Three lower bounds compared for a quartic-plus-sextic potential in two dimensions

(a) A particle in two dimensions has H = −∇² + V with V = r⁶ + 2r⁴ (ħ²/2m = 1). E₀ is its lowest energy with angular momentum ℓ = 1. Bound E₀ by a solvable potential, by a factorization and by Temple's inequality.
(b) As in (a), with V = 9r⁶ + 2r⁴.

Bounds are rounded outwards (lower ones down, upper ones up), and energy variances are rounded up. Gaps, percentages and ratios of misses come from the rounded numbers as printed.

(a) Writing ψ = re^(iθ)f(r) makes f a radial function in 4 dimensions, with ∇²f = f″ + 3f′/r and weight r³.

The harmonic potential V₀ = 25r²/4 has levels eₙ = (5/2)(4n + 4). Since
  V − V₀ + 10/3 = r⁶ + 2r⁴ − 25r²/4 + 10/3 = r²(r² − 1)² + 4(r² − 29/32)² + 37/768 ≥ 0
min–max gives E₀ ≥ 10 − 10/3 = 20/3.

For real W(r), integrating ‖f′ + Wf‖² by parts gives H = A†A + U, with A = d/dr + W and U = V + div W − W², where div W = W′ + 3W/r (it is enough to treat f that vanish near r = 0). As A†A ≥ 0, E₀ ≥ inf U, and a number lies under U if the difference can be written with no negative term. With W = br³ + ar, U = (1 − b²)r⁶ + (2 − 2ab)r⁴ + (6b − a²)r² + 4a, and inf U is largest near a = 1.99 and b = 0.744. For W = 3r³/4 + 199r/100,
  div W = 9r²/2 + 199/25 and W² = 9r⁶/16 + 597r⁴/200 + 39601r²/10000
  U = 7r⁶/16 − 197r⁴/200 + 5399r²/10000 + 199/25
  U − 119/15 = 7r⁶/16 − 197r⁴/200 + 5399r²/10000 + 2/75 = (7/16)r²(r² − 7/6)² + (43/1200)(r² − 4/5)² + 629r²/360000 + 7/1875 ≥ 0
so E₀ ≥ 119/15 > 7.9333.

Let E₁ be the next level in this sector. The harmonic potential V₀ = 9r² has levels eₙ = 3(4n + 4). Since
  V − V₀ + 25/4 = r⁶ + 2r⁴ − 9r² + 25/4 = r²(r² − 1)² + 4(r² − 5/4)² ≥ 0
min–max gives E₁ ≥ 24 − 25/4 = 71/4. If E₁ ≥ ρ, then (H − E₀)(H − ρ) ≥ 0, so a state of mean energy η < ρ and variance σ² gives Temple's bounds η − σ²/(ρ − η) ≤ E₀ ≤ η.

For f = (1 + r²)φ with φ = e^(−2r²), (H − 8)f = (r⁸ + 3r⁶ − 14r⁴ + 8r²)φ. Averaging over the normalized φ², ⟨rⁿ⁺²⟩/⟨rⁿ⟩ = (n + 4)/8, so ⟨r²⟩ = 1/2, ⟨r⁴⟩ = 3/8, ⟨r⁶⟩ = 3/8, ⟨r⁸⟩ = 15/32, ⟨r¹⁰⟩ = 45/64, ⟨r¹²⟩ = 315/256, ⟨r¹⁴⟩ = 315/128 and ⟨r¹⁶⟩ = 2835/512. Then
  ‖f‖² = ⟨r⁴ + 2r² + 1⟩ = 3/8 + 1 + 1 = 19/8
  (f, (H − 8)f) = ⟨r¹⁰ + 4r⁸ − 11r⁶ − 6r⁴ + 8r²⟩ = 45/64 + 15/8 − 33/8 − 9/4 + 4 = 13/64
  ‖(H − 8)f‖² = ⟨r¹⁶ + 6r¹⁴ − 19r¹² − 68r¹⁰ + 244r⁸ − 224r⁶ + 64r⁴⟩ = 2835/512 + 945/64 − 5985/256 − 765/16 + 915/8 − 84 + 24 = 1785/512
so η = 8 + (13/64)/(19/8) = 1229/152 and σ² = (1785/512)/(19/8) − (13/152)² < 1.47. Thus E₀ ≥ 1229/152 − 1.47/(71/4 − 1229/152) > 7.9334.

So 7.9334 ≤ E₀ ≤ 8.0856, a gap of 1.9% of the height above the bottom of the well. Numerically (uncertified) E₀ ≈ 8.03626. On the same scale the lower bounds 6.6666, 7.9333 and 7.9334 miss it by 17%, 1.3% and 1.3%, and the upper by 0.61%.

(b) The harmonic potential V₀ = 9r² has levels eₙ = 3(4n + 4). Since
  V − V₀ + 3 = 9r⁶ + 2r⁴ − 9r² + 3 = 9r²(r² − 1/2)² + 11(r² − 45/88)² + 87/704 ≥ 0
min–max gives E₀ ≥ 12 − 3 = 9.

With W = br³ + ar, U = (9 − b²)r⁶ + (2 − 2ab)r⁴ + (6b − a²)r² + 4a, and inf U is largest near a = 2.82 and b = 1.82. For W = 11r³/6 + 17r/6,
  div W = 11r² + 34/3 and W² = 121r⁶/36 + 187r⁴/18 + 289r²/36
  U = 203r⁶/36 − 151r⁴/18 + 107r²/36 + 34/3
  U − 67/6 = 203r⁶/36 − 151r⁴/18 + 107r²/36 + 1/6 = (203/36)r²(r² − 3/4)² + (5/72)(r² − 23/16)² + 427/18432 ≥ 0
so E₀ ≥ 67/6 > 11.16.

The harmonic potential V₀ = 25r² has levels eₙ = 5(4n + 4). Since
  V − V₀ + 29/2 = 9r⁶ + 2r⁴ − 25r² + 29/2 = (r² − 1)²(9r² + 2) + 18(r² − 5/6)² ≥ 0
min–max gives E₁ ≥ 40 − 29/2 = 51/2.

For f = (1 + 3r²/2)φ with φ = e^(−3r²), (H − 12)f = (27r⁸/2 + 12r⁶ − 52r⁴ + 18r²)φ. Averaging over the normalized φ², ⟨rⁿ⁺²⟩/⟨rⁿ⟩ = (n + 4)/12, so ⟨r²⟩ = 1/3, ⟨r⁴⟩ = 1/6, ⟨r⁶⟩ = 1/9, ⟨r⁸⟩ = 5/54, ⟨r¹⁰⟩ = 5/54, ⟨r¹²⟩ = 35/324, ⟨r¹⁴⟩ = 35/243 and ⟨r¹⁶⟩ = 35/162. Then
  ‖f‖² = ⟨9r⁴/4 + 3r² + 1⟩ = 3/8 + 1 + 1 = 19/8
  (f, (H − 12)f) = ⟨81r¹⁰/4 + 63r⁸/2 − 66r⁶ − 25r⁴ + 18r²⟩ = 15/8 + 35/12 − 22/3 − 25/6 + 6 = −17/24
  ‖(H − 12)f‖² = ⟨729r¹⁶/4 + 324r¹⁴ − 1260r¹² − 762r¹⁰ + 3136r⁸ − 1872r⁶ + 324r⁴⟩ = 315/8 + 140/3 − 1225/9 − 635/9 + 7840/27 − 208 + 54 = 3401/216
so η = 12 + (−17/24)/(19/8) = 667/57 and σ² = (3401/216)/(19/8) − (17/57)² < 6.55. Thus E₀ ≥ 667/57 − 6.55/(51/2 − 667/57) > 11.22.

So 11.22 ≤ E₀ ≤ 11.71, a gap of 4.2% of the height above the bottom of the well. Numerically (uncertified) E₀ ≈ 11.583. On the same scale the lower bounds 9.00, 11.16 and 11.22 miss it by 22%, 3.7% and 3.1%, and the upper by 1.1%. Here Temple's inequality comes 0.423/0.363 ≈ 1.2 times closer than the factorization.